Choosing moments to bound the energy of a seven-site cluster with 10 bonds in the Hubbard model

The seven sites have one orbital each, and the 10 bonds are 1–2–…–7, 1–6, 1–7, 2–7 and 3–5. The Hamiltonian is H = −t Σ hᵢⱼ + U Σ nᵢ↑nᵢ↓, where hᵢⱼ = Σσ (c†ᵢσ cⱼσ + h.c.) hops along a bond. Here t = 1 and U = 4, so energies are in units of t.

E₀ is the lowest energy of this finite lattice model with seven electrons. Which of 12 families of constraints raise a lower bound on it most?

Bounds are rounded outwards (lower ones down, upper ones up). Unless stated otherwise, gaps and percentages come from the printed numbers.

The one-electron levels are −2.911, −1.799, −0.618, 0.799, 1, 1.618 and 1.911, so seven free electrons leave an open shell, with one in the orbital at 0.799, at a total of −9.86. With the interaction, the best determinant found gives E₀ ≤ −3.7655, and a Lanczos vector of spin 1/2 over 1225 determinants gives E₀ ≤ −4.5656. Their difference, 0.8001, serves as the correlation energy.

A ground state chosen with total Sᶻ = ½ makes the matrix ⟨A†B⟩ positive semidefinite for A, B in any list of operators, and has ⟨A†(Σnᵢ − 7)⟩ = ⟨A†(Sᶻ − ½)⟩ = 0, so the least ⟨H⟩ under these conditions is a lower bound. The first list has 1, cᵢσ, nᵢ, nᵢ↑nᵢ↓, cᵢ↑cᵢ↓, the spins Sᵢ and their adjoints. Averaging over the four permutations of the sites that preserve H leaves 133 unknown moments, and the bound is −9.6659. No state has the optimal moments found. They make site 3 empty, single and double with probabilities p₀ = 0.000, p₁ = 1.000 and p₂ = 0.000, for which Cauchy–Schwarz limits √(⟨h₂₃⟩² + ⟨h₃₄⟩² + ⟨h₃₅⟩²) to √(8p₁)(√p₀ + √p₂) = 0.00, yet they have √(1.292² + 1.075² + 0.667²) = 1.81.

At site 1 the equations of motion are
  [c₁↑, H] = −c₂↑ − c₆↑ − c₇↑ + 4n₁↓c₁↑,
  [n₁↓c₁↑, H] = 4n₁↓c₁↑ − (n₁↓c₂↑ − S⁻₁c₂↓ + c†₂↓c₁↑c₁↓) − (n₁↓c₆↑ − S⁻₁c₆↓ + c†₆↓c₁↑c₁↓) − (n₁↓c₇↑ − S⁻₁c₇↓ + c†₇↓c₁↑c₁↓).
They suggest some of these 12 candidates, each taken together with adjoints, spin-rotated images and i ↔ j:
- Hubbard operators: nᵢ↓cᵢ↑ on the 7 sites
- bond hops: c†ᵢσ cⱼσ′ on the 10 bonds
- bond pairs: cᵢσ cⱼσ′ on the 10 bonds
- spin-dressed electrons: Sᶻᵢcⱼ↑ + S⁻ᵢcⱼ↓ on the 10 bonds
- charge-dressed electrons: nᵢcⱼ↑ on the 10 bonds
- pair-dressed holes: c†ⱼ↓cᵢ↑cᵢ↓ on the 10 bonds
- exchange operators: Sᵢ·Sⱼ on the 10 bonds
- distant spin dressings: Sᶻᵢcₖ↑ + S⁻ᵢcₖ↓ on the 9 pairs i, k two bonds apart
- distant pair dressings: c†ₖ↓cᵢ↑cᵢ↓ on the 9 pairs i, k two bonds apart
- two-site density matrices: ρ ⪰ 0 on the 10 bonds
- three-site density matrices: ρ ⪰ 0 on the 13 connected triples
- stationarity conditions: ⟨[H, A†B]⟩ = 0, true of any eigenstate, for A and B of the form cᵢ↑ or nᵢ↓cᵢ↑

Each round tries every candidate left. The table gives the share of the remaining gap that it closes, and the best is kept. A row ends when its family is kept. We stop after six rounds. Figures for sets whose bounds aren't printed use unrounded values.

candidate | round 1 | round 2 | round 3 | round 4 | round 5 | round 6
Hubbard operators | 78% | 17% | 26% | 39%
bond hops | 80%
bond pairs | 54% | 20% | 7% | 6% | 3% | 1%
spin-dressed electrons | <0.1% | 19% | 27%
charge-dressed electrons | 58% | 1% | 0% | 4% | 10% | 12%
pair-dressed holes | 40% | 5% | 0.1% | 10% | 20% | 24%
exchange operators | 0% | 3% | 10% | 4% | 1% | 1%
distant spin dressings | <0.1% | 0.2% | 1% | 8% | 25%
distant pair dressings | 5% | 0% | <0.1% | 3% | 7% | 6%
two-site density matrices | 45% | 9% | 0% | 0% | 0% | 0%
three-site density matrices | 73% | 29%
stationarity conditions | 0% | 0.2% | 8% | 3% | 3% | 3%

round | added | moments | largest block | seconds for the kept set | E₀ ≥ | gap/correlation energy
1 | bond hops | 424 | 27 | 0.2 | −5.5731 | 126%
2 | three-site density matrices | 1117 | 27 | 1.9 | −5.2764 | 89%
3 | spin-dressed electrons | 1205 | 27 | 1.7 | −5.0839 | 65%
4 | Hubbard operators | 1237 | 27 | 2.5 | −4.8839 | 40%
5 | distant spin dressings | 1539 | 27 | 2.9 | −4.8058 | 30%
6 | pair-dressed holes | 1871 | 31 | 6.2 | −4.7471 | 23%

The spin-dressed electrons work together with the bond hops: they raise the bound by under 0.001 in round 1, but by 0.196 in round 2. Once the bond hops are in, the gain from Hubbard operators falls from 3.990 to 0.173. Leaving one family out of the final set multiplies its gap by 1.02 (bond hops), 1.13 (three-site density matrices), 2.1 (spin-dressed electrons), 2.4 (Hubbard operators), 1.40 (distant spin dressings) and 1.32 (pair-dressed holes).

Here are some uncertified moments of the optima found, beside the symmetry-averaged trial state's. Some spin correlations are left out.

moment | round 1 | round 2 | round 6 | trial state
⟨n₁⟩ | 0.994 | 0.993 | 0.968 | 0.864
⟨n₂⟩ | 1.016 | 1.022 | 1.036 | 1.061
⟨n₃⟩ | 0.995 | 0.994 | 1.007 | 1.049
⟨n₄⟩ | 0.991 | 0.983 | 0.977 | 1.052
⟨n₁↑n₁↓⟩ | 0.076 | 0.087 | 0.094 | 0.071
⟨n₂↑n₂↓⟩ | 0.115 | 0.128 | 0.141 | 0.158
⟨n₃↑n₃↓⟩ | 0.103 | 0.118 | 0.126 | 0.161
⟨n₄↑n₄↓⟩ | 0.073 | 0.078 | 0.083 | 0.099
⟨h₁₂⟩ | 0.785 | 0.768 | 0.683 | 0.553
⟨h₁₇⟩ | 0.566 | 0.536 | 0.764 | 1.372
⟨h₂₃⟩ | 1.077 | 1.162 | 1.105 | 1.241
⟨h₃₄⟩ | 0.773 | 0.789 | 0.841 | 0.618
⟨h₃₅⟩ | 0.818 | 0.741 | 0.573 | 0.778
⟨S₁·S₂⟩ | – | −0.186 | −0.125 | −0.035
⟨S₁·S₇⟩ | – | −0.060 | −0.173 | −0.448
⟨S₂·S₃⟩ | – | −0.370 | −0.322 | −0.378
⟨S₃·S₄⟩ | – | −0.183 | −0.206 | −0.100
⟨S₃·S₅⟩ | – | −0.127 | −0.053 | −0.136

With the multipliers checked in interval arithmetic, the families kept give −4.7471 ≤ E₀ ≤ −4.5656. For other values of U, here is the bracket with the first list and Hubbard operators, and the share of it that one more family closes.

U | −8 | −2 | 1 | 2 | 8 | 16
E₀ ≤ | −28.712 | −13.689 | −8.226 | −6.790 | −2.534 | −1.321
E₀ ≥ | −30.064 | −14.031 | −8.336 | −7.234 | −3.790 | −2.138
bond hops | 12% | 35% | 40% | 37% | 18% | 12%
bond pairs | 0% | 0% | 0% | 2% | 6% | 4%
spin-dressed electrons | 14% | 37% | 76% | 75% | 70% | 78%
charge-dressed electrons | 32% | 49% | 45% | 31% | 14% | 8%
pair-dressed holes | 25% | 35% | 35% | 27% | 7% | 5%
exchange operators | 0% | 0% | 0% | 0% | 0% | 0%
distant spin dressings | 5% | 9% | 20% | 11% | 7% | 5%
distant pair dressings | 8% | 15% | 13% | 6% | 0.4% | 0.1%
two-site density matrices | 23% | 12% | 9% | 12% | 13% | 12%
three-site density matrices | 59% | 53% | 47% | 46% | 38% | 38%
stationarity conditions | 2% | 7% | 5% | 2% | 0.1% | 0.2%